Certified bond orders and charges of a C₁₂H₁₀ hydrocarbon with one square and one pentagon in the Hubbard model

The molecule is C₁₂H₁₀, with the SMILES C=CC(C=C)=C1C=C2C=CC=C21. Its 12 carbons, numbered in that order, have one π orbital each, and the 13 bonds are 1–2–3–4–5, 6–7–…–12, 3–6, 6–12 and 8–12. The Hamiltonian is H = −t Σ hᵢⱼ + U Σ nᵢ↑nᵢ↓, where hᵢⱼ = Σσ (c†ᵢσ cⱼσ + h.c.) hops along a bond. Here t = 1 and U = 6, so energies are in units of t.

Consider the lowest state of this finite lattice model with 12 π electrons and total spin S = Sᶻ = 0, or the equal mixture if there are several. We bound its expectation values of 12 local operators X, such as h₉,₁₀, n₁₂, n₁↑n₁↓ and S₁·S₂. A bond's order is ⟨hᵢⱼ⟩/2.

Bounds are rounded outwards (lower ones down, upper ones up, after a tiny safety margin that can shift even round values). Ratios and percentages come from the printed numbers.

The Hückel levels are −2.486, −1.863, −1.231, −1, −0.812, −0.265, 0.177, 0.658, 1, 1.637, 1.776 and 2.409, so 12 free electrons close a shell below a gap of 0.442. Atom by atom, the frontier orbitals are (0.40, 0.11, −0.37, 0.11, 0.40, −0.31, −0.09, 0.29, −0.21, −0.35, 0.12, 0.38) at −0.265 and (0.30, −0.05, −0.29, −0.05, 0.30, 0.16, 0.60, −0.26, −0.22, 0.30, 0.16, −0.33) at 0.177. A Lanczos vector of spin 0 over 853,776 determinants shows that the lowest singlet has ⟨H⟩ ≤ −5.1291, against −3.8551 for the best determinant found, a correlation energy of 1.2740. So that singlet's ⟨X⟩ lies between the least and greatest values over all moments that obey its ceiling on ⟨H⟩, make ⟨A†B⟩ a positive semidefinite matrix, and have ⟨A†Z⟩ = 0 for Z = Σnᵢ − 12 and the total Sᶻ and S⁺. They are also invariant under spin rotations and the symmetry (1↔5, 2↔4). A and B run over 1, cᵢσ, nᵢ, nᵢ↑nᵢ↓, cᵢ↑cᵢ↓ and the spins Sᵢ and the families below, together with adjoints, spin-rotated images and i ↔ j.

level | added | moments | ⟨H⟩ ≥ | room under the ceiling | room/correlation energy | seconds for all X
1 | nᵢ↓cᵢ↑ on the 12 atoms | 496 | −6.6009 | 1.4718 | 116% | 6.0
2 | Sᶻᵢcⱼ↑ + S⁻ᵢcⱼ↓ on the 13 bonds | 1079 | −5.7588 | 0.6297 | 49% | 34
3 | three-site density matrices, ρ ⪰ 0 on the 18 connected triples | 1969 | −5.6149 | 0.4858 | 38% | 180
4 | stationarity conditions, ⟨[H, A†B]⟩ = 0, true of any eigenstate, for A and B of the form cᵢ↑ or nᵢ↓cᵢ↑ | 2074 | −5.6018 | 0.4727 | 37% | 230

Each end of each interval on ⟨X⟩ has its own verified certificate.

X | free electrons | level 1 | level 2 | level 3 | level 4 | symmetry-averaged trial state
h₁₂ | 1.754 | [−0.19, 1.82] | [0.20, 1.59] | [0.306, 1.541] | [0.463, 1.115] | 1.022
h₂₃ | 0.907 | [−0.27, 1.40] | [0.05, 1.24] | [0.076, 1.181] | [0.148, 0.908] | 0.564
h₃₆ | 1.274 | [−0.74, 1.84] | [−0.24, 1.60] | [−0.084, 1.565] | [−0.032, 1.238] | 0.846
h₉,₁₀ | 1.435 | [−0.73, 1.93] | [−0.18, 1.73] | [−0.029, 1.633] | [0.024, 1.179] | 1.038
h₁₀,₁₁ | 1.114 | [−0.73, 1.93] | [−0.24, 1.68] | [−0.090, 1.587] | [0.006, 1.175] | 0.440
h₉,₁₀ − h₁₀,₁₁ | 0.321 | [−2.10, 2.10] | [−1.46, 1.59] | [−1.280, 1.379] | [−0.970, 0.999] | 0.598
n₈ | 1.055 | [0.52, 1.49] | [0.71, 1.30] | [0.761, 1.241] | [0.877, 1.125] | 0.994
n₁₂ | 1.068 | [0.52, 1.49] | [0.71, 1.30] | [0.764, 1.245] | [0.873, 1.130] | 1.005
n₁↑n₁↓ | 0.259 | [−0.01, 0.28] | [−0.001, 0.175] | [0.000, 0.156] | [0.017, 0.094] | 0.041
n₃↑n₃↓ | 0.261 | [−0.01, 0.50] | [−0.01, 0.32] | [0.000, 0.276] | [0.026, 0.196] | 0.073
S₁·S₂ | −0.288 | [−0.75, 0.75] | [−0.73, 0.01] | [−0.717, −0.113] | [−0.672, −0.133] | −0.595
S₁₀·S₁₁ | −0.116 | [−0.75, 0.75] | [−0.73, 0.25] | [−0.703, 0.228] | [−0.664, 0.219] | −0.104

Level 2 proves that the interaction lowers ⟨n₁↑n₁↓⟩. No level proves that bond 9–10 has a higher order than 10–11 or that the interaction lowers ⟨S₁·S₂⟩, as in the trial state. Subtracting level 4's intervals of h₉,₁₀ and h₁₀,₁₁ would give [−1.151, 1.173], 1.18 times as wide as bounding the difference itself. Stationarity narrows the intervals by 5% for S₁₀·S₁₁ up to 51% for n₁↑n₁↓.

A worse trial state raises the ceiling. At level 3 the interval for h₁₀,₁₁ then grows like this:

ceiling raised by | room | interval | width/√room
0 | 0.4858 | [−0.090, 1.587] | 2.4
0.5 | 0.9858 | [−0.464, 1.825] | 2.3
1 | 1.4858 | [−0.743, 1.940] | 2.2
7 | 7.4858 | [−2.001, 2.001] | 1.5

From the first row to the third, the width goes as the room to the power 0.42.